29 + 8 unequal charges on the sphere S³ with the Coulomb repulsion 1/r

37 classical particles lie on the unit sphere in ℝ⁴: 29 of kind A with charge q = 1 and 8 of kind B with charge q = 3. A pair at chord distance r has the energy qq′ times 1/r. Enclose the lowest total energy E₀.

Bounds are rounded outwards (lower ones down, upper ones up). Unless stated otherwise, gaps come from the printed bounds.

With t = x·y = 1 − r²/2, two unit charges have f(t) = 1/(2 − 2t)^(1/2). The zonal polynomials of S³ are P₁ = t, P₂ = (4t² − 1)/3, P₃ = 2t³ − t, P₄ = (16t⁴ − 12t² + 1)/5, … By the addition theorem, Σ_ij z_i z_j P_k(t_ij) ≥ 0 for any weights z.

First take z = q. Then any h = Σ c_k P_k ≤ f with c₁, c₂, … ≥ 0 gives E₀ ≥ [2809c₀ − 101h(1)]/2, as Σq = 53 and Σq² = 101. That is the Delsarte–Yudin problem for M = 2809/101 ≈ 27.812 equal particles. If their low multipoles vanished, a particle's partners would have Σ t^j = M⟨t^j⟩ − 1, with the uniform average ⟨t^j⟩, that is −1, 5.953, −1, 2.4765, −1, 1.1728, … The best h of degree m touches f at the nodes t of their Gauss or Radau rule, with weights w, and proves 50.5 Σ w f. The table uses the unrounded t and w.
m | t (w) | f(t) | lower bound
1 | −0.037 (26.81) | 0.6943 | 940.0
2 | −1 (5.16), 0.192 (21.66) | 0.5000, 0.7866 | 990.4
3 | −0.536 (12.6), 0.405 (14.22) | 0.5705, 0.9166 | 1020.8
4 | −1 (1.67), −0.348 (13.75), 0.479 (11.39) | 0.5000, 0.6091, 0.9798 | 1028.67
5 | −0.773 (4.94), −0.181 (12.2), 0.519 (9.67) | 0.5311, 0.6508, 1.019 | 1031.42

A single h touches f at the same t for all pairs, whatever their charges. Instead give pairs of the kinds a and b their own h_ab = c_ab + Σ G_k[a, b] P_k ≤ f. If the matrices G_k are positive semidefinite, each multipole term T_k = ½ Σ_ij q_i q_j G_k[a_i, a_j] P_k(t_ij) is nonnegative, and E is a constant plus Σ_pairs qq′(f − h_ab) + Σ T_k. A certificate of degree 4, checked in interval arithmetic, is
h_AA = 0.80288 + 0.536 P₁ + 0.366 P₂ + 0.224 P₃ + 0.0911 P₄
h_AB = 0.79847 + 0.5052 P₁ + 0.3182 P₂ + 0.1644 P₃ + 0.0529 P₄
h_BB = 0.79089 + 0.4762 P₁ + 0.2767 P₂ + 0.1222 P₃ + 0.0308 P₄
The G_k pass an exact positivity test, with determinants 1.6×10⁻⁵, 2.1×10⁻⁵, 0.00035, 7.5×10⁻⁶. The constant is qq′c_ab for each pair, less ½q² Σ_k G_k[a, a] for each particle:
E₀ ≥ 406 × 0.80288 + 696 × 0.79847 + 252 × 0.79089 − 14.5 × 1.2171 − 36 × 0.9059 = 1030.74833.

Semidefinite programs give the best certificates. The middle columns are the dual optimum's nearest shell with at least 0.05 partners, as t (partners), and are uncertified.
degree | A around A | A around B | B around B | lower bound | seconds
1 | −0.002 (28) | −0.041 (29) | −0.082 (7) | 940.3 | 0.05
2 | 0.245 (23.14) | 0.185 (22.52) | 0.12 (6.09) | 990.9 | 0.07
4 | 0.583 (11.1) | 0.456 (12.32) | 0.322 (3.83) | 1030.82 | 0.1
5 | 0.658 (8.06) | 0.487 (11.21) | 0.321 (3.7) | 1034.93 | 0.2
7 | 0.675 (6.82) | 0.523 (10.18) | 0.338 (3.23) | 1036.296 | 0.3
12 | 0.676 (6.49) | 0.524 (10.69) | 0.35 (2.69) | 1036.387 | 0.5
20 | 0.676 (6.51) | 0.524 (10.66) | 0.351 (2.7) | 1036.387 | 1.1

The best of 800 numerical descents has its nearest pairs in these ranges (up to four in a row).
pairs | t (partners) | energy of all such pairs
A around A | 0.75 to −1 (28) | 322.4656
A around B | 0.6 to 0.42 (10.13), 0.3 (0.13), 0.17 to −0.96 (18.75) | 535.2427
B around B | 0.39 to 0.29 (2.75), −0.2 to −0.31 (3), −0.65 (0.25), −0.73 to −0.84 (1) | 179.1775
So 1036.387 ≤ E₀ ≤ 1036.886. Relative to the correlation energy (the 112.4 saved over random positions), the gap is 4.9% with a single h of degree 5, and with matrices 86% at degree 1, 41% at 2, 5.4% at 4, 1.7% at 5, 0.52% at 7, 0.44% at 12 and 0.44% at 20.

From unrounded values, the last gap comes from f − h on AA pairs (28%), f − h on AB pairs (19%), T₈ (16%), T₇ (11%) and other terms, each no larger (26% in all). In the degree-20 certificate, the top eigenvectors of G₁, G₂, …, times the charges, weight a B 2.75, 2.41, 1.95, 1.36, 0.65, −0.23, −1.33 times as much as an A, against the charge ratio 3.